The saturation field of the spin-½ Heisenberg AB₃ chain

Each cell n ∈ ℤ has spins aₙ, bₙ, cₙ and dₙ of length ½ (ħ = 1), and

H = H₀ − h Sᶻ_total, with H₀ = Σₙ [aₙ·bₙ + aₙ·cₙ + aₙ·dₙ + bₙ·aₙ₊₁ + cₙ·aₙ₊₁ + dₙ·aₙ₊₁].

Bracket h_sat, the least h at which the polarized state is a ground state.

Upper bounds are rounded up, after adding a tiny safety margin.

The polarized state has ⟨H₀⟩ = 1.5 per cell. A magnon (one spin lowered by a step) of momentum k costs an eigenvalue of h + T, where the Hermitian matrix T has

T_aa = −3, T_bb = −1, T_cc = −1, T_dd = −1, T_ab = 0.5 (1 + e^(−ik)), T_ac = 0.5 (1 + e^(−ik)), T_ad = 0.5 (1 + e^(−ik)), T_bc = 0, T_bd = 0, T_cd = 0.

With u = cos k, det(h + T) = (h − 1)²(h² − 4h − 1.5u + 1.5). This is h(h − 4)(h − 1)² at k = 0 and (h − 3)(h − 1)³ at k = π. Over all k, the largest root in h occurs at k = 0. Below it a magnon lowers the energy, so h_sat ≥ h₁ = 4, where det(h + T) = −13.5(u − 1).

For each spin let ν = ½ − Sᶻ and β = S⁺. Then, summing the quadratic form over sites, H = const + β†(h + T)β + V, with

V = Σₙ [ν(aₙ)ν(bₙ) + ν(aₙ)ν(cₙ) + ν(aₙ)ν(dₙ) + ν(bₙ)ν(aₙ₊₁) + ν(cₙ)ν(aₙ₊₁) + ν(dₙ)ν(aₙ₊₁)].

At h = 4, with |A|² = A†A, β†(h + T)β = Σₙ [(1/12) |a⁺ₙ + 6b⁺ₙ + a⁺ₙ₊₁|² + (1/12) |a⁺ₙ + 6c⁺ₙ + a⁺ₙ₊₁|² + (1/12) |a⁺ₙ + 6d⁺ₙ + a⁺ₙ₊₁|² + (1/4) |a⁺ₙ − a⁺ₙ₊₁|²]. Every part is nonnegative at h₁, so h_sat = h₁ exactly.

For comparison, H is the sum of the translates of

K = a₁·b₁ + a₁·c₁ + a₁·d₁ + b₁·a₂ + c₁·a₂ + d₁·a₂ − h[(1/2) (aᶻ₁ + aᶻ₂) + bᶻ₁ + cᶻ₁ + dᶻ₁],

whose polarized state lies below all its states with 1, 2, 3 and 4 magnons beyond h ≈ 4.00000, 3.457, 1.600 and 0.762 respectively (no larger number needs more than the highest of these), so h_sat ≤ 4.00001.

With coupling g on dₙ·aₙ₊₁, the cluster b₁…d₂ confirms each h₁ as h_sat to 0.00001:

g | h₁ | reached at
−1 | 3 | k = 0
0.25 | (17 + √129)/8 ≈ 3.5447 | k = 0
0.5 | (9 + √33)/4 ≈ 3.6861 | k = 0
1.5 | (11 + √41)/4 ≈ 4.3508 | k = 0
2 | 3 + √3 ≈ 4.7321 | k = 0
3 | (7 + √17)/2 ≈ 5.5616 | k = 0